A sum of squares for the Ising model in a tilted field on a star with five arms

Each site has a spin ½ with Pauli matrices X, Y, Z, and a string is a product of these. Enclose the lowest eigenvalue E₀ of
  (a) H = 3Z₁Z₂ + 3Z₁Z₃ + 3Z₁Z₄ + 3Z₁Z₅ + 3Z₁Z₆ − 3X₁ − 3X₂ − 3X₃ − 3X₄ − 3X₅ − 3X₆ − 2Z₁ − 2Z₂ − 2Z₃ − 2Z₄ − 2Z₅ − 2Z₆
  (b) H = −4Z₁Z₂ − 4Z₁Z₃ − 4Z₁Z₄ − 4Z₁Z₅ − 4Z₁Z₆ − 3X₁ − 5X₂ − 5X₃ − 5X₄ − 5X₅ − 5X₆ − Z₁ − 2Z₂ − 2Z₃ − 2Z₄ − 2Z₅ − 2Z₆

Bounds are rounded outwards (lower ones down, upper ones up). Unless stated otherwise, percentages come from the rounded numbers as printed.

(a) Giving each term its own lowest eigenvalue, E₀ ≥ −45. The aim is to write the energy as a constant plus squares A†A, whose means cannot be negative. H is unchanged by the site permutations (2 3 4 5 6) and (2 3). Average the ground state over the group that these generate, and write ≃ between operators that then have equal means. Then H ≃ 15Z₁Z₂ − 3X₁ − 15X₂ − 2Z₁ − 10Z₂. In A†A, two strings with real coefficients leave a cross term only if they commute, and a relative factor i reverses that. Take
  A₁ = 10 + 2Z₁Z₂ + 2Z₁Z₃ + 2Z₁Z₄ + 4Z₁Z₆ − 3X₁ + 2Z₂ + 2Z₃ + 2Z₄ − 8Z₆ + 7iY₆
    A₁†A₁ = 262 + 40Z₁Z₂ + 40Z₁Z₃ + 40Z₁Z₄ + 80Z₁Z₆ − 60X₁ + 40Z₂ + 40Z₃ + 40Z₄ − 160Z₆ + 16Z₂Z₃ + 16Z₂Z₄ − 16Z₂Z₆ − 40Z₁ + 16Z₁Z₂Z₃ + 16Z₁Z₂Z₄ − 16Z₁Z₂Z₆ + 16Z₃Z₄ − 16Z₃Z₆ + 16Z₁Z₃Z₄ − 16Z₁Z₃Z₆ − 16Z₄Z₆ − 16Z₁Z₄Z₆ + 56Z₁X₆ − 12X₁Z₂ − 12X₁Z₃ − 12X₁Z₄ + 48X₁Z₆ − 112X₆ ≃ 262 + 200Z₁Z₂ − 60X₁ − 40Z₂ − 40Z₁ + 56Z₁X₂ + 12X₁Z₂ − 112X₂
  A₂ = 7X₃ − 4Z₁ − 9Z₃ + 10iY₃
    A₂†A₂ = 246 − 56Z₁X₃ − 140Z₃ + 72Z₁Z₃ − 180X₃ ≃ 246 − 56Z₁X₂ − 140Z₂ + 72Z₁Z₂ − 180X₂
Let W = A₁†A₁ + A₂†A₂, and compare it with the energy term by term:
operator | coefficient in W | in 20H
Z₁Z₂ | 200 + 72 = 272 | 300
X₁ | −60 | −60
X₂ | −112 − 180 = −292 | −300
Z₁ | −40 | −40
Z₂ | −40 − 140 = −180 | −200
Z₁X₂ | 56 − 56 = 0 | 0
X₁Z₂ | 12 | 0
1 | 262 + 246 = 508 | 0
So 20H ≃ W − 508 + 28Z₁Z₂ − 8X₂ − 20Z₂ − 12X₁Z₂. As ⟨W⟩ ≥ 0 and no string's mean exceeds 1 in size, E₀ ≥ (−508 − 28 − 8 − 20 − 12)/20 = −144/5 = −28.8.

For an upper bound, take these blocks side by side (unnormalized, with Z = 1 on ↑):
  |↑⟩ + 7|↓⟩ on site 1, with ⟨X₁⟩ = 7/25, ⟨Z₁⟩ = −24/25
  3|↑⟩ + |↓⟩ on site 2, with ⟨X₂⟩ = 3/5, ⟨Z₂⟩ = 4/5
  3|↑⟩ + |↓⟩ on site 3, with ⟨X₃⟩ = 3/5, ⟨Z₃⟩ = 4/5
  3|↑⟩ + |↓⟩ on site 4, with ⟨X₄⟩ = 3/5, ⟨Z₄⟩ = 4/5
  3|↑⟩ + |↓⟩ on site 5, with ⟨X₅⟩ = 3/5, ⟨Z₅⟩ = 4/5
  3|↑⟩ + |↓⟩ on site 6, with ⟨X₆⟩ = 3/5, ⟨Z₆⟩ = 4/5
A term's mean is the product of its parts' means in the blocks. This gives ⟨H⟩ = 3·(−24/25)·(4/5) + 3·(−24/25)·(4/5) + 3·(−24/25)·(4/5) + 3·(−24/25)·(4/5) + 3·(−24/25)·(4/5) − 3·(7/25) − 3·(3/5) − 3·(3/5) − 3·(3/5) − 3·(3/5) − 3·(3/5) − 2·(−24/25) − 2·(4/5) − 2·(4/5) − 2·(4/5) − 2·(4/5) − 2·(4/5) = −27.44.

Hence −28.8 ≤ E₀ ≤ −27.44, a gap of 5.0% of the trial energy's depth below the spectrum's mean (at 0). Numerically (uncertified) E₀ ≈ −27.6118, so the lower bound has 87% of the slack. Of the unrounded lower bound's slack in the ground state, in shares rounded to add up, the squares in turn hold 6%, 4%, and the leftover terms 90%.

(b) Term by term, E₀ ≥ −59. Average as before. Then H ≃ −20Z₁Z₂ − 3X₁ − 25X₂ − Z₁ − 10Z₂. Take
  A₁ = 10 − 8X₂ − 8Z₂ + 3iY₁ − 3iY₁Z₂
    A₁†A₁ = 246 − 160X₂ − 178Z₂ + 48Y₁Y₂
  A₂ = 5 − 6Z₁Z₄ − X₁ + 4iZ₁Y₄
    A₂†A₂ = 78 − 60Z₁Z₄ − 10X₁ − 48X₄ − 8Y₁Y₄ ≃ 78 − 60Z₁Z₂ − 10X₁ − 48X₂ − 8Y₁Y₂
Let W = A₁†A₁ + 6A₂†A₂:
operator | in W | in 18H
Z₁Z₂ | 6·(−60) = −360 | −360
X₁ | 6·(−10) = −60 | −54
X₂ | −160 + 6·(−48) = −448 | −450
Z₁ | 0 | −18
Z₂ | −178 | −180
Y₁Y₂ | 48 + 6·(−8) = 0 | 0
1 | 246 + 6·78 = 714 | 0
So 18H ≃ W − 714 + 6X₁ − 2X₂ − 18Z₁ − 2Z₂. Thus E₀ ≥ (−714 − 6 − 2 − 18 − 2)/18 = −371/9 ≥ −41.2223.

For an upper bound, take these blocks side by side:
  7|↑⟩ + |↓⟩ on site 1, with ⟨X₁⟩ = 7/25, ⟨Z₁⟩ = 24/25
  3|↑⟩ + |↓⟩ on site 2, with ⟨X₂⟩ = 3/5, ⟨Z₂⟩ = 4/5
  3|↑⟩ + |↓⟩ on site 3, with ⟨X₃⟩ = 3/5, ⟨Z₃⟩ = 4/5
  3|↑⟩ + |↓⟩ on site 4, with ⟨X₄⟩ = 3/5, ⟨Z₄⟩ = 4/5
  3|↑⟩ + |↓⟩ on site 5, with ⟨X₅⟩ = 3/5, ⟨Z₅⟩ = 4/5
  3|↑⟩ + |↓⟩ on site 6, with ⟨X₆⟩ = 3/5, ⟨Z₆⟩ = 4/5
This gives ⟨H⟩ = −4·(24/25)·(4/5) − 4·(24/25)·(4/5) − 4·(24/25)·(4/5) − 4·(24/25)·(4/5) − 4·(24/25)·(4/5) − 3·(7/25) − 5·(3/5) − 5·(3/5) − 5·(3/5) − 5·(3/5) − 5·(3/5) − 24/25 − 2·(4/5) − 2·(4/5) − 2·(4/5) − 2·(4/5) − 2·(4/5) = −40.16.

Hence −41.2223 ≤ E₀ ≤ −40.16, a gap of 2.6% of the trial energy's depth below the spectrum's mean (at 0). Numerically E₀ ≈ −40.3660, so the lower bound has 81% of the slack. The squares hold 34%, 8%, and the leftover terms 58%.